The third electron miniband of an InGaAs-based superlattice with seven layers in 27 nm

At zero in-plane momentum, an electron's envelope u(z) has H = −(d/dz) p (d/dz) + V, with p = (38.1/m) meV nm² for a relative mass m. These model layers repeat without end:

layer | material | d (nm) | V (meV) | m
1 | In0.52Al0.48As | 2.5 | 520 | 0.075
2 | In0.53Ga0.47As | 5 | 0 | 0.043
3 | InP | 2 | 240 | 0.08
4 | In0.52Al0.48As | 1.5 | 520 | 0.075
5 | InP | 8 | 240 | 0.08
6 | In0.52Al0.48As | 1 | 520 | 0.075
7 | In0.53Ga0.47As | 7 | 0 | 0.043

Enclose miniband 3 for all Bloch vectors, in meV.

All bounds are rounded outwards (lower ones down, upper ones up). Widths, gaps and percentages come from the printed bounds.

A free (Neumann) cut lets u jump, so it can only lower the levels. A hard (Dirichlet) one forces u = 0, and can only raise them. Neither leaves any dependence on the Bloch vector. Cutting all seven interfaces leaves boxes with levels V + p(jπ/d)², from j = 0 if free and j = 1 if hard. Here p ≈ 508.0, 886.0, 476.25, 508.0, 476.25, 508.0, 886.0 and pπ²/d² ≈ 802.2, 349.8, 1175, 2228, 73.44, 5014, 178.5. Rounded outwards, the free levels start 0, 0, 178, 240 and the hard ones 179, 314, 350, 534.

Cutting through the middles of layers 1, 4 and 6 leaves three wells.

between layers | lowest free levels ≥ | lowest hard levels ≤
1 and 4 | 96.1, 359.2 | 113.0, 462.4
4 and 6 | 265.3, 355.1 | 297.0, 467.4
6 and 1 | 59.0, 269.3 | 102.6, 419.0

Sorted, these put miniband 3 in [265.3, 297.0] and miniband 4 above 269.3, which doesn't separate them.

Each level is certified by a count. A layer's solution with end values u and w gives ⟨H − E⟩ = a(u² + w²) − 2buw, where q = √(|E − V|/p), a = pq cot qd and b = pq/sin qd (hyperbolic if E < V). Adding these forms gives an exact Schur complement, a cyclic matrix in which neighbouring interfaces couple by −b (the last by +b if u is antiperiodic). So the levels below E number Σ ⌊qd/π⌋, over layers with E > V, plus that matrix's negative pivots (Wittrick–Williams).

By Floquet theory the bottom of miniband 3 is the third periodic level. At E = 272.5, with p and q unrounded in the later columns:

layer | E − V | q | qd | a | b
1 | −247.5 | 0.6980 | 1.745 | 376.89 | 127.75
2 | 272.5 | 0.5546 | 2.773 | −1271.58 | 1363.22
3 | 32.5 | 0.2612 | 0.522 | 216.05 | 249.31
4 | −247.5 | 0.6980 | 1.047 | 454.22 | 283.88
5 | 32.5 | 0.2612 | 2.090 | −71.08 | 143.28
6 | −247.5 | 0.6980 | 0.698 | 587.94 | 468.98
7 | 272.5 | 0.5546 | 3.882 | 537.73 | −728.42

From the interface before layer 1, the diagonal is 914.62, −894.69, −1055.53, 670.27, 383.14, 516.86, 1125.67 and the corner entry 728.42. These rounded entries have pivots 915, −913, 981, 607, 250, 435, 1.2, of the same signs as the exact ones, so the count is 1 + 1 = 2 and the bottom is above 272.5.

The top of miniband 3 is the third antiperiodic level. At E = 274.6:

layer | E − V | q | qd | a | b
1 | −245.4 | 0.6950 | 1.738 | 375.64 | 128.21
2 | 274.6 | 0.5567 | 2.784 | −1318.11 | 1407.38
3 | 34.6 | 0.2695 | 0.539 | 214.60 | 250.06
4 | −245.4 | 0.6950 | 1.043 | 453.31 | 284.29
5 | 34.6 | 0.2695 | 2.156 | −85.12 | 154.02
6 | −245.4 | 0.6950 | 0.695 | 587.28 | 469.29
7 | 274.6 | 0.5567 | 3.897 | 523.87 | −719.55

From the interface before layer 1, the diagonal is 899.51, −942.47, −1103.51, 667.91, 368.19, 502.16, 1111.15 and the corner entry −719.55. These rounded entries have pivots 900, −961, 958, 603, 234, 401, −2.4, of the same signs as the exact ones, so the count is 1 + 2 = 3 and the top is below 274.6.

Bisecting on the same count gives the levels for each choice of cut:

cut at | bottom ≥ | top ≤ | excess over the last row's width | time
every interface | 178 | 350 | 8631% | –
every barrier | 265.3 | 297.0 | 1509% | 0.2 s
middle of layer 1 only | 269.69 | 276.39 | 240% | 53 ms on average
middle of layer 2 only | 124 | 313 | 9494% | –
middle of layer 3 only | 272.09 | 274.62 | 28% | –
middle of layer 4 only | 269.14 | 277.37 | 318% | –
middle of layer 5 only | 269.6 | 301.5 | 1519% | –
middle of layer 6 only | 269.8 | 288.0 | 824% | –
middle of layer 7 only | 106 | 313 | 1.0×10⁴% | –
no cut | 272.54 | 274.51 | – | 51 ms

The free cut in layer 4 loses about 3.4 at the bottom. Adding γu² just after it and subtracting γu² just before it changes nothing in the uncut crystal, but makes the bound 271.49 at γ = 100, 272.54 at γ = 210 and 146.89 at γ = 420 meV nm. These γ are chosen from the uncut crystal's edge state, as about half, once and twice its p(du/dz)/u ≈ 209 there.

With no cut, the bottom is also at most 272.55 and the top at least 274.50, so the width lies in [1.95, 1.97]. Miniband 2 ends in [105.15, 105.16], so the gap below lies in [167.38, 167.40]. Miniband 4 starts in [312.92, 312.93], so the gap above lies in [38.41, 38.43].